The lowest D level of four bosons on a centre of charge 6: Temple's bound with correlated Gaussians

Four identical spinless bosons of unit mass and charge −1 move around a fixed charge Z = 6. In the continuum and in atomic units, H = Σᵢ(pᵢ²/2 − 6/rᵢ) + Σᵢ<ⱼ 1/rᵢⱼ. The sector D has L = 2 and even parity, with multiplets at E₁ ≤ E₂ ≤ …. Enclose E₁.

Bounds and ranges are rounded outwards (lower ends down, upper ends up), with c, η and U − E₁ rounded up, and ρ − U and ρ − E₁ down. The tables' gaps and shares come from the printed numbers.

Without repulsion D begins with 1s³3d at −56; 1s³4d at −55.125. With hydrogenic orbitals of charge ζ, the repulsion in 1s³3d D is, in Slater integrals, 3F⁰(1s,1s) + 3F⁰(1s,3d) + 3G²(1s,3d)/5 = (15/8 + 5457/16384 + 243/327680)ζ ≤ 2.2089ζ. So E₁ ≤ (14/9)(ζ² − 12ζ) + 2.2089ζ, or −43.530 at ζ = 5.29. Temple's inequality needs a proved ρ ≤ E₂ above the trial energy U, and −55.125 falls 12 short of this one. Bazley's inequality 1/r₁₂ ≥ P(P r₁₂ P)⁻¹P gives solvable Hamiltonians below H, where P projects on pairs from a set of hydrogenic and compact Slater-type orbitals. All omitted orbitals of each l are lowered to the first of them (marked ≥) and feel no repulsion, so the lowest state that uses one is infinitely degenerate, and caps every bound.
orbitals | states | cap (core + omitted orbitals) | E₁ ≥ | E₂ ≥
no repulsion | – | – | −56 | −55.125
1s, 3d–4d | 31 | S + ≥5d at −46.492 | −46.492 | −46.492
1s, 3d–6d + 14 compact | 13547 | S + ≥7d at −44.075 | −44.214 | −44.075
1s, 3d–7d + 14 compact | 17870 | S + ≥8d at −43.989 | −44.214 | −43.991
1s, 3d–7d + 25 compact | 113663 | S + ≥8d at −43.939 | −44.163 | −43.941
We take ρ = −43.941.

Let ψ be a normalized sum of Gaussians exp(−Σ aᵢⱼ rᵢ·rⱼ) times (uₓ + iu_y)(vₓ + iv_y), with u and v linear in the rᵢ, projected on D. Put U = ⟨H⟩, R = (H − U)ψ and σ = ‖R‖. No spectrum lies between E₁ and ρ, so ⟨(H − E₁)(H − ρ)⟩ ≥ 0, which is Temple's E₁ ≥ U − σ²/(ρ − U). Gaussians lack cusps, so it can pay to discount R at high momenta. Inserting a weight 1/(H + c) > 0 replaces σ² by (ρ + c)⟨R,(H + c)⁻¹R⟩. Split H into kinetic and potential energy, T + V. In this sector H ≥ −44.163, so a dilation gives 0.93T + V ≥ −44.163/0.93. Hence H + c ≥ 0.07(T + 4) for c = 47.77 ≥ 0.07 × 4 + 44.163/0.93. As (ρ + c)/0.07 ≤ 54.7, the weighted bound is E₁ ≥ U − 54.7η/(ρ − U), for any η ≥ ⟨R,(T + 4)⁻¹R⟩. In ball arithmetic, with gaps relative to a binding energy of about 0.500:
Gaussians | U | ρ − U | σ² | Temple | η | weighted | its gap | seconds
1 | −40.54 | not positive | 972 | no bound | 3.48 | no bound | – | 0.1
8 | −43.9804 | 0.0394 | 264 | −6745 | 0.0366 | −94.8 | 10000% | 1.9
30 | −44.0446 | 0.103 | 102 | −1035 | 0.00646 | −47.48 | 687% | 9.4
80 | −44.05127 | 0.110 | 39.9 | −407 | 5.35×10⁻⁴ | −44.318 | 53% | 42
200 | −44.051790 | 0.110 | 12.5 | −158 | 4.18×10⁻⁵ | −44.0726 | 4.2% | 240
450 | −44.0518266 | 0.110 | 3.42 | −75.2 | 4.28×10⁻⁶ | −44.05396 | 0.43% | 1100

To get η, use 1/(T + 4) ≤ 2.61 Σ t·exp(−tT) over t = 0.1, 0.01, …. For three of the bases, here is ⟨R,exp(−tT)R⟩ with its rounded share of the sum. At all smaller t it's replaced by σ².
t | eight Gaussians | 80 Gaussians | 450 Gaussians
0.1 | 0.0135 (9.6%) | 1.23×10⁻⁴ (6.0%) | 9.06×10⁻⁷ (5.5%)
0.01 | 0.405 (29%) | 0.00498 (24%) | 4.22×10⁻⁵ (26%)
0.001 | 4.33 (31%) | 0.0678 (33%) | 5.66×10⁻⁴ (35%)
10⁻⁴ | 26.9 (19%) | 0.428 (21%) | 0.00313 (19%)
10⁻⁵ | 130 (9.3%) | 1.89 (9.2%) | 0.0135 (8.2%)
10⁻⁶ | – | 8.61 (4.2%) | 0.0545 (3.3%)
10⁻⁷ | – | – | 0.203 (1.2%)
the rest | 264 (2.1%) | 39.9 (2.2%) | 3.42 (2.3%)

The last bound loses 54.7 × 4.28×10⁻⁶/0.110 = 0.00213, where Temple's loses 3.42/0.110 = 31.1. Down the ladder the residual's effective kinetic energy σ²/η runs 280, 7200, 16000, 75000, 300000, 800000, against ⟨T⟩ ≈ 44.1. The earlier U lie 1.0, 2.0, 1.1, 1.0 and 0.88 times their η above the last U, whereas the bound has to allow for an error of 497η. The weighted bound first beats the comparison's −44.163 at 200 Gaussians. With ρ = −55.125, −46.492 or −44.075 there would be no bound. Choosing the share of T and c afresh, the last gap would be 0.76% with ρ = −43.991 and 0.22% if ρ reached −43.832, a separate upper bound on E₂.

Thus −44.05396 ≤ E₁ ≤ −44.0518266, with the lower bound from the weighted column at 450 Gaussians. The D continuum starts at the lowest S level of three bosons, which a separate calculation puts in [−43.5517, −43.5516]. So E₁ is bound by 0.5001 to 0.5024. By Eckart, at most (U − E₁)/(ρ − E₁) ≤ 0.00214/0.112 ≤ 0.020 of ψ's weight is in other levels. Uncertified, ψ has ⟨rᵢ⟩ = 1.089, ⟨rᵢⱼ⟩ = 1.968, ⟨1/rᵢ⟩ = 4.1148 and ⟨1/rᵢⱼ⟩ = 1.775, so ⟨V⟩ = −24 × 4.1148 + 6 × 1.775 ≈ −88.11.

The same method at other charges:
Z | ρ without repulsion | ρ with Bazley's | Gaussians | U | η | weighted
4 | −24.5 | −17.4505 | 450 | −17.3555355 | 2.85×10⁻⁶ | no bound
10 | −153.125 | −133.81 | 450 | −134.7754057 | 7.80×10⁻⁶ | −134.77705
18 | −496.125 | −460.61 | 450 | −465.552052 | 3.50×10⁻⁵ | −465.55640